A lower bound worked in full for the propadienylidene radical anion (H₂CCC⁻), (3e, 3o)

The model geometry is planar C2v, with these bond lengths in Å: C1–C2 1.37; C2–C3 1.28; C1–H1, C1–H2 1.10. Angles: C1–C2–C3 180°, H1–C1–C2 122°. H is the Coulomb Hamiltonian of 3 electrons in the 3 natural orbitals of a ²B₁ CASSCF/cc-pVDZ solution, with 9 inner orbitals (7 a₁, 2 b₂) kept full.

Orbitals (C2v labels; main atomic weights):
1 (b₁): π(C–C); C2 2p 48%, C1 2p 34%
2 (b₁): mixed π; C1 2p 49%, C3 2p 45%
3 (b₁): π*(C–C); C2 2p 47%, C3 2p 35%

With E_pq = Σ_σ a†_pσ a_qσ, and leaving out the constant energy of the nuclei and inner orbitals, H = Σ h_pq E_pq + ½ Σ (pq|rs)(E_pq E_rs − δ_qr E_ps). The integrals below, rounded to whole millihartrees (mEh), define this finite model, whose lower bounds say nothing about the continuum. Those not related to them by permutation symmetry are zero.
h₁₁ = −878, h₂₂ = −652, h₃₃ = −429, h₁₂ = 22, h₁₃ = 70, h₂₃ = 56
(11|11) = 402, (22|22) = 365, (33|33) = 426, (11|22) = 351, (11|33) = 400, (22|33) = 363
(12|12) = 106, (13|13) = 82, (23|23) = 97
(11|12) = −6, (11|13) = −49, (11|23) = −29, (12|13) = −17, (12|22) = −5, (12|23) = 88, (12|33) = 24, (13|22) = 22, (13|23) = 12, (13|33) = −42, (22|23) = −5

Enclose its lowest doublet energy E by a trial state and a certificate short enough to check.

Energy bounds are rounded outwards (lower ones down, upper ones up), and floors on eigenvalues and the certificate's constant are rounded down. Gaps come from the printed energies.

The determinant Φ with occupations |210⟩ has E₀ = 2h₁₁ + h₂₂ + (11|11) + 2(11|22) − (12|12) = −1410. These orthogonal functions have its spin:
E₂₁E₃₂Φ, with squared norm 2 and coupling to Φ −h₁₃ − (11|13) + 2(12|23) − (13|22) = 133
E₃₁²Φ/2, with coupling to Φ (13|13) = 82, lies −2h₁₁ + 2h₃₃ − (11|11) + (33|33) − 2(11|22) + 2(22|33) + (12|12) − (23|23) = 955 above it
On Φ and these, H − E₀ has the lower triangle [0; 133, 1163; 82, −138, 955]. The coefficients 1, −0.12, −0.1 give E ≤ −1410 − 25.3348/1.0388 ≤ −1434.38. Full CI, which is numerically exact, gives E ≤ −1439.915, so the correlation energy E₀ − E is 29.915 mEh.

On 3 electrons, H is a sum over pairs of K = (h + h′)/2 + v, where h and h′ act on the pair's two electrons and v is their repulsion. A doublet has on average 1.5 singlet and 1.5 triplet pairs. Each costs at least K's lowest eigenvalue for its spin (the D condition). The normalized pair 11 has 2×(−878)/2 + 402 = −476.0, and 12 has (−878 − 652)/2 + 351 ± 106. Here are K's blocks, as rounded lower triangles, each with a floor on its eigenvalues that was proved by exact elimination.
Singlet 11, 12, 13, 22, 23, 33: [−476.0; 7.1, −308.0; −19.8, −18.0, −171.5; 106.0, 8.5, 124.5, −287.0; −24.0, 145.0, 47.0, 32.5, −80.5; 82.0, 17.0, −9.9, 97.0, 39.6, −3.0] ≥ −541.2
Triplet 12, 13, 23: [−520.0; 16.0, −335.5; 31.0, 23.0, −274.5] ≥ −524.8
So E ≥ −1.5×541.2 − 1.5×524.8 = −1599.0, a gap of 532% of the correlation energy.

Holes give the Q condition. The full shell has the Fock elements F₁₁ = −878 + 402 + 2×351 − 106 + 2×400 − 82 = 838, F₂₂ = −652 + 365 + 2×351 − 106 + 2×363 − 97 = 938, F₃₃ = −429 + 426 + 2×400 − 82 + 2×363 − 97 = 1344, F₁₂ = 47, F₁₃ = −65 and F₂₃ = 10, and the energy tr(h + F) = 1161. Its 3 holes have −F for h and the same repulsion, and form 1.5 singlet and 1.5 triplet pairs.
Singlet 11, 12, 13, 22, 23, 33: [−436.0; −41.7, −431.0; −23.3, −51.0, −609.0; 106.0, −40.3, 124.5, −573.0; −24.0, 142.5, 12.5, −14.1, −681.0; 82.0, 17.0, −13.4, 97.0, −7.1, −918.0] ≥ −955.3
Triplet 12, 13, 23: [−643.0; −17.0, −773.0; 33.5, −11.5, −875.0] ≥ −880.6
So E ≥ 1161 − 1.5×955.3 − 1.5×880.6 ≥ −1592.9, a gap of 511%.

Subtracting squares first does better. Let γ_pq = ⟨E_pq⟩ and Γ_pq,rs = Σ_στ ⟨a†_pσ a†_qτ a_sτ a_rσ⟩ = Γ_qp,sr = Γ_rs,pq in a real state, so that ⟨H⟩ = Σ h_pq γ_pq + ½ Σ (pr|qs) Γ_pq,rs. ‖B‖² is ⟨B†B⟩ summed over any spin components, and P†_pq = a†_p↑a†_q↓ + a†_q↑a†_p↓ (one term if p = q).
s₁ = ‖P†₁₂ + 0.24P†₂₃ − 0.17P†₁₃‖² = 2.173 − 1.0289γ₁₁ − 1.0576γ₂₂ − 0.0865γ₃₃ + 0.0816γ₁₂ − 0.48γ₁₃ + 0.34γ₂₃ + Γ₁₂,₁₂ + Γ₁₂,₂₁ + 0.0289Γ₁₃,₁₃ + 0.0289Γ₁₃,₃₁ + 0.0576Γ₂₃,₂₃ + 0.0576Γ₂₃,₃₂ − 0.34Γ₁₂,₁₃ + 0.48Γ₁₂,₂₃ − 0.34Γ₁₂,₃₁ + 0.48Γ₁₂,₃₂ − 0.0816Γ₁₃,₂₃ − 0.0816Γ₁₃,₃₂
s₂ = ‖P†₁₁ + 0.74P†₂₂ + 0.14P†₃₃ − 0.05P†₂₃‖² = 1.5722 − γ₁₁ − 0.5501γ₂₂ − 0.0221γ₃₃ + 0.088γ₂₃ + 0.5Γ₁₁,₁₁ + 0.2738Γ₂₂,₂₂ + 0.0025Γ₂₃,₂₃ + 0.0025Γ₂₃,₃₂ + 0.0098Γ₃₃,₃₃ + 0.74Γ₁₁,₂₂ − 0.1Γ₁₁,₂₃ + 0.14Γ₁₁,₃₃ − 0.074Γ₂₂,₂₃ + 0.1036Γ₂₂,₃₃ − 0.014Γ₂₃,₃₃
s₃ = ‖P†₂₂ − 0.72P†₁₁ − 0.1P†₃₃ + 0.04P†₂₃‖² = 1.5316 − 0.5184γ₁₁ − 1.0016γ₂₂ − 0.0116γ₃₃ − 0.072γ₂₃ + 0.2592Γ₁₁,₁₁ + 0.5Γ₂₂,₂₂ + 0.0016Γ₂₃,₂₃ + 0.0016Γ₂₃,₃₂ + 0.005Γ₃₃,₃₃ − 0.72Γ₁₁,₂₂ − 0.0576Γ₁₁,₂₃ + 0.072Γ₁₁,₃₃ + 0.08Γ₂₂,₂₃ − 0.1Γ₂₂,₃₃ − 0.008Γ₂₃,₃₃
s₄ = ‖P†₁₃ + 0.18P†₁₂ − 0.02P†₂₃‖² = 2.0656 − 1.0324γ₁₁ − 0.0328γ₂₂ − 1.0004γ₃₃ + 0.04γ₁₂ + 0.0072γ₁₃ − 0.36γ₂₃ + 0.0324Γ₁₂,₁₂ + 0.0324Γ₁₂,₂₁ + Γ₁₃,₁₃ + Γ₁₃,₃₁ + 0.0004Γ₂₃,₂₃ + 0.0004Γ₂₃,₃₂ + 0.36Γ₁₂,₁₃ − 0.0072Γ₁₂,₂₃ + 0.36Γ₁₂,₃₁ − 0.0072Γ₁₂,₃₂ − 0.04Γ₁₃,₂₃ − 0.04Γ₁₃,₃₂
s₅ = ‖P†₁₁ + 0.97P†₁₃ + 0.13P†₃₃‖² = 2.8987 − 1.9409γ₁₁ − 0.9578γ₃₃ − 2.1922γ₁₃ + 0.5Γ₁₁,₁₁ + 0.9409Γ₁₃,₁₃ + 0.9409Γ₁₃,₃₁ + 0.00845Γ₃₃,₃₃ + 1.94Γ₁₁,₁₃ + 0.13Γ₁₁,₃₃ + 0.2522Γ₁₃,₃₃

In ⟨H⟩ − 186.1s₁ − 224.5s₂ − 97s₃ − 57.4s₄ − 12.5s₅, these coefficients change:
constant: −2.173×186.1 − 1.5722×224.5 − 1.5316×97 − 2.0656×57.4 − 2.8987×12.5 ≥ −1060.72
γ₁₁: −878 + 1.0289×186.1 + 224.5 + 0.5184×97 + 1.0324×57.4 + 1.9409×12.5 ≈ −328.22
γ₂₂: −652 + 1.0576×186.1 + 0.5501×224.5 + 1.0016×97 + 0.0328×57.4 ≈ −232.65
γ₃₃: −429 + 0.0865×186.1 + 0.0221×224.5 + 0.0116×97 + 1.0004×57.4 + 0.9578×12.5 ≈ −337.42
γ₁₂: 44 − 0.0816×186.1 − 0.04×57.4 ≈ 26.52
γ₁₃: 140 + 0.48×186.1 − 0.0072×57.4 + 2.1922×12.5 ≈ 256.32
γ₂₃: 112 − 0.34×186.1 − 0.088×224.5 + 0.072×97 + 0.36×57.4 ≈ 56.62
Γ₁₁,₁₁: 201 − 0.5×224.5 − 0.2592×97 − 0.5×12.5 ≈ 57.36
Γ₁₂,₁₂: 351 − 186.1 − 0.0324×57.4 ≈ 163.04
Γ₁₂,₂₁: 106 − 186.1 − 0.0324×57.4 ≈ −81.96
Γ₁₃,₁₃: 400 − 0.0289×186.1 − 57.4 − 0.9409×12.5 ≈ 325.46
Γ₁₃,₃₁: 82 − 0.0289×186.1 − 57.4 − 0.9409×12.5 ≈ 7.46
Γ₂₂,₂₂: 182.5 − 0.2738×224.5 − 0.5×97 ≈ 72.53
Γ₂₃,₂₃: 363 − 0.0576×186.1 − 0.0025×224.5 − 0.0016×97 − 0.0004×57.4 ≈ 351.54
Γ₂₃,₃₂: 97 − 0.0576×186.1 − 0.0025×224.5 − 0.0016×97 − 0.0004×57.4 ≈ 85.54
Γ₃₃,₃₃: 213 − 0.0098×224.5 − 0.005×97 − 0.00845×12.5 ≈ 210.21
Γ₁₁,₁₃: −98 − 1.94×12.5 = −122.25
Γ₁₁,₂₂: 106 − 0.74×224.5 + 0.72×97 = 9.71
Γ₁₁,₂₃: −34 + 0.1×224.5 + 0.0576×97 ≈ −5.96
Γ₁₁,₃₃: 82 − 0.14×224.5 − 0.072×97 − 0.13×12.5 ≈ 41.96
Γ₁₂,₁₃: −58 + 0.34×186.1 − 0.36×57.4 = −15.39
Γ₁₂,₂₃: 176 − 0.48×186.1 + 0.0072×57.4 ≈ 87.09
Γ₁₂,₃₁: −34 + 0.34×186.1 − 0.36×57.4 = 8.61
Γ₁₂,₃₂: 44 − 0.48×186.1 + 0.0072×57.4 ≈ −44.91
Γ₁₃,₂₃: 48 + 0.0816×186.1 + 0.04×57.4 ≈ 65.48
Γ₁₃,₃₂: 24 + 0.0816×186.1 + 0.04×57.4 ≈ 41.48
Γ₁₃,₃₃: −84 − 0.2522×12.5 ≈ −87.15
Γ₂₂,₂₃: −10 + 0.074×224.5 − 0.08×97 ≈ −1.15
Γ₂₂,₃₃: 97 − 0.1036×224.5 + 0.1×97 ≈ 83.44
Γ₂₃,₃₃: 0.014×224.5 + 0.008×97 ≈ 3.92
Sharing each, unrounded, among its equal moments gives new integrals, and a new K.
Singlet 11, 12, 13, 22, 23, 33: [−213.50; 0.89, −199.35; 4.18, 10.76, 0.10; 9.71, 2.30, 124.45, −87.58; −4.22, 85.16, 60.11, 19.21, 152.05; 41.96, 16.97, 29.00, 83.44, 22.79, 83.00] ≥ −219.68
Triplet 12, 13, 23: [−35.43; 2.15, −14.82; 1.92, 18.63, −19.03] ≥ −35.68
So E ≥ −1060.72 − 1.5×219.68 − 1.5×35.68 = −1443.76, a gap of 13%, and with the short trial state −1443.76 ≤ E ≤ −1434.38.

What each square buys, with the weights optimized afresh each time:
square | E ≥ with those up to it | E ≥ with all but it
s₁ | −1505.4 | −1552.2
s₂ | −1455.9 | −1505.4
s₃ | −1449.4 | −1455.8
s₄ | −1447.4 | −1447.4
s₅ | −1443.8 | −1447.4

A semidefinite program over all squares of aa, a†a† and a†a (DQG) certifies −1441.209 (a gap of 4.3%, in 0.04 s). Adding T1 and T2′, the sums of two squares of cubic operators whose three-electron terms cancel, gives −1439.916 (exact but for rounding).